Second-order bounds on the quadrupole moment Θ_zz of CaCl⁻

CaCl⁻ has a bond of 2.56 Å, with z pointing from Ca to Cl. Ĥ is the Coulomb Hamiltonian of 10 electrons (28 more are frozen) in 8 orbitals: 9σ² 10σ² 4π⁴ 11σ² of Hartree–Fock (RHF) in def2-TZVP, and the 3 virtual combinations closest to the ANO-RCC-MB space. Its rounded integrals define a finite-basis problem, not the continuum one. Energies are in Eh, with totals counted from E(RHF) = −1136.369 Eh. The Fock levels are 9σ −0.850 (91% on Cl), 10σ −0.284 (96% on Cl), 4π −0.261 (98% on Cl), 11σ −0.025 (99% on Ca), 5π 0.204 (98% on Ca) and 12σ 0.286 (91% on Ca). Percentages are uncertified weights of orbitals on atoms and, below, of vectors in excitations i → a of the RHF determinant (only the largest are listed).

ψ is the lowest of 328 ¹A₁ states (in C₂v), and A is the quadrupole moment Θ_zz, ½Σq(3z² − r²) over all charges q, about the centre of nuclear charge (in ea₀²). Operators are projected on these states. Enclose ⟨A⟩ in ψ with a width quadratic in the error of the trial states φ: the normalized Møller–Plesset wavefunctions through a given order. A sharp floor under the second level may be used. Bounds are rounded outwards. Widths are taken from the printed bounds; other table entries, intermediate steps and diagnostics use unrounded values.

As exceptions, shares of the width and ratios quoted in the text come from the printed numbers. The bound s on the sine of φ's angle to ψ is rounded up.

The one-electron matrix of A has the rounded eigenvalues −24.7, −12.66, −5.98 (×2), −2.82, 0.48 (×2), 4.13, and the nuclei and frozen electrons add 57.87. Filling the unrounded ones from either end with 5 pairs gives A₋ = −46.4 ≤ A ≤ A₊ = 50.5. The second ¹A₁ level (86% 11σ → 12σ), rounded down, is β = 0.174. A verified Cholesky factorization of Ĥ − β plus a rank-one term proves that only ψ lies below it (this step needs the whole matrix, and is not timed below). Let E and a be the means in φ, r = (Ĥ − E)φ, σ = ‖r‖ and f = (A − a)φ. By Temple and Eckart, the sine of φ's angle to ψ is at most s = σ/√(σ² + (β − E)²).

For x ⊥ φ, subtracting [Ĥ, |x⟩⟨φ| − |φ⟩⟨x|] from A leaves ⟨A⟩ unchanged since ψ is an eigenstate (the hypervirial theorem). In φ, the mean becomes a′ = a − 2⟨r, x⟩ and the spread ρ = ‖f − Kx‖, where K is Ĥ − E projected off φ. Splitting ψ along and across φ then puts ⟨A⟩ between a′ ∓ 2sρ + s²(A∓ − a′ ∓ 2σ‖x‖), and solving Kx ≈ f removes the term linear in s.

Order 3 has E = −0.0190 and σ = 0.007540, so s = 0.007540/√(0.007540² + 0.1930²) ≈ 0.0391. It has a = −17.260, ‖f‖ = 19.70 and ⟨r, f⟩ = −0.0699. On f, K has mean 0.21195 and root mean square 0.22177, so the best multiple is x = (0.21195/0.22177²) f = 4.31 f, with ρ = 19.70×√(1 − (0.21195/0.22177)²) ≈ 5.80. With x minimizing ρ among m vectors f, Kf, …:
m | ms | ρ | ‖x‖ | a′ | 2sρ | lower | upper
0 | – | 19.7 | 0 | −17.260 | 1.54 | −18.9 | −15.6
1 | 1 | 5.80 | 84.9 | −16.658 | 0.453 | −17.2 | −16.1
2 | 6 | 3.52 | 92.3 | −16.591 | 0.274 | −16.92 | −16.21
4 | 10 | 1.52 | 96.9 | −16.550 | 0.118 | −16.72 | −16.32
8 | 15 | 0.265 | 98.3 | −16.539 | 0.0207 | −16.61 | −16.41
16 | 21 | 0.00902 | 98.4 | −16.539 | 0.000704 | −16.59 | −16.43
32 | 29 | 9.31×10⁻⁶ | 98.4 | −16.539 | 7.27×10⁻⁷ | −16.59 | −16.43

At m = 16 the bounds are −16.539 − 0.000704 − 0.00152×(29.86 + 1.5) and −16.539 + 0.000704 + 0.00152×(67.04 + 1.5). The two terms in ρ are then 0.88% of the width, against 93% at m = 0. The last x is 87% 11σ → 12σ and 8.3% 11σ² → 5π², and its largest contributions to a′ − a are 0.34 (11σ → 12σ) and 0.32 (11σ² → 5π²).

Diagonalization gives −16.5269, from which these errors are counted. Each row uses the first m within 15% of its best width, and the last column divides its width by 3.12, the distance from RHF's −19.65 to the uncertified true −16.53 (A₋ or A₊ marks a bound no better than that):
φ | dimension | σ | s | error of a | of the last a′ | width at m = 0 | m used | lower | upper | relative width
RHF | 1 | 0.0798 | 0.418 | −3.1 | −1.2 | 52 | 4 | −28 | −1 | 8.7
order 1 | 44 | 0.0338 | 0.177 | −2.7 | −0.26 | 17 | 8 | −18.1 | −14.4 | 1.2
order 2 | 251 | 0.0158 | 0.0821 | −1.5 | −0.058 | 7.2 | 8 | −16.86 | −16.07 | 0.25
order 3 | 328 | 0.00754 | 0.0391 | −0.73 | −0.012 | 3.3 | 16 | −16.59 | −16.43 | 0.051
order 4 | 328 | 0.00375 | 0.0195 | −0.29 | −0.0021 | 1.6 | 16 | −16.541 | −16.503 | 0.012
order 6 | 328 | 0.00187 | 0.00968 | −0.0091 | −2.3×10⁻⁵ | 0.79 | 16 | −16.5299 | −16.5204 | 0.0030

From order 1 to order 6, s falls 18-fold, the plain width 22-fold and the corrected one 390-fold. The RHF value, −19.65428, is first excluded by order 1, and order 6 proves that correlation in this space raises ⟨A⟩ by 3.1243 to 3.1339 ea₀². ⟨A⟩ is negative, as RHF is the first to prove. Of the uncertified shift, 3.12, changes of occupation (chiefly 4π −0.003, 11σ −0.134, 5π +0.129 and 12σ +0.009) supply 1.66. The other 1.46 is off-diagonal, A_pq times the density matrix, with its largest term from 11σ–12σ (2×13.8×0.0485 ≈ 1.3).

Changing Ca–Cl from 2.56 Å, with new orbitals, order 6 gives:
Ca–Cl | RHF | range | s | m | ρ | a′ | lower | upper
2.20 Å | −15.81 | [−42.6, 46.9] | 0.0035 | 16 | 0.0076 | −13.0525 | −13.0529 | −13.0516
3.00 Å | −23.38 | [−52, 56] | 0.027 | 16 | 0.013 | −19.904 | −19.928 | −19.850
3.50 Å | −27.06 | [−58, 61] | 0.049 | 16 | 0.022 | −23.28 | −23.38 | −23.08
4.10 Å | −31.47 | [−67, 68] | 0.054 | 16 | 0.031 | −27.49 | −27.62 | −27.20

So ⟨A⟩ falls at each step from 2.20 Å to 4.10 Å.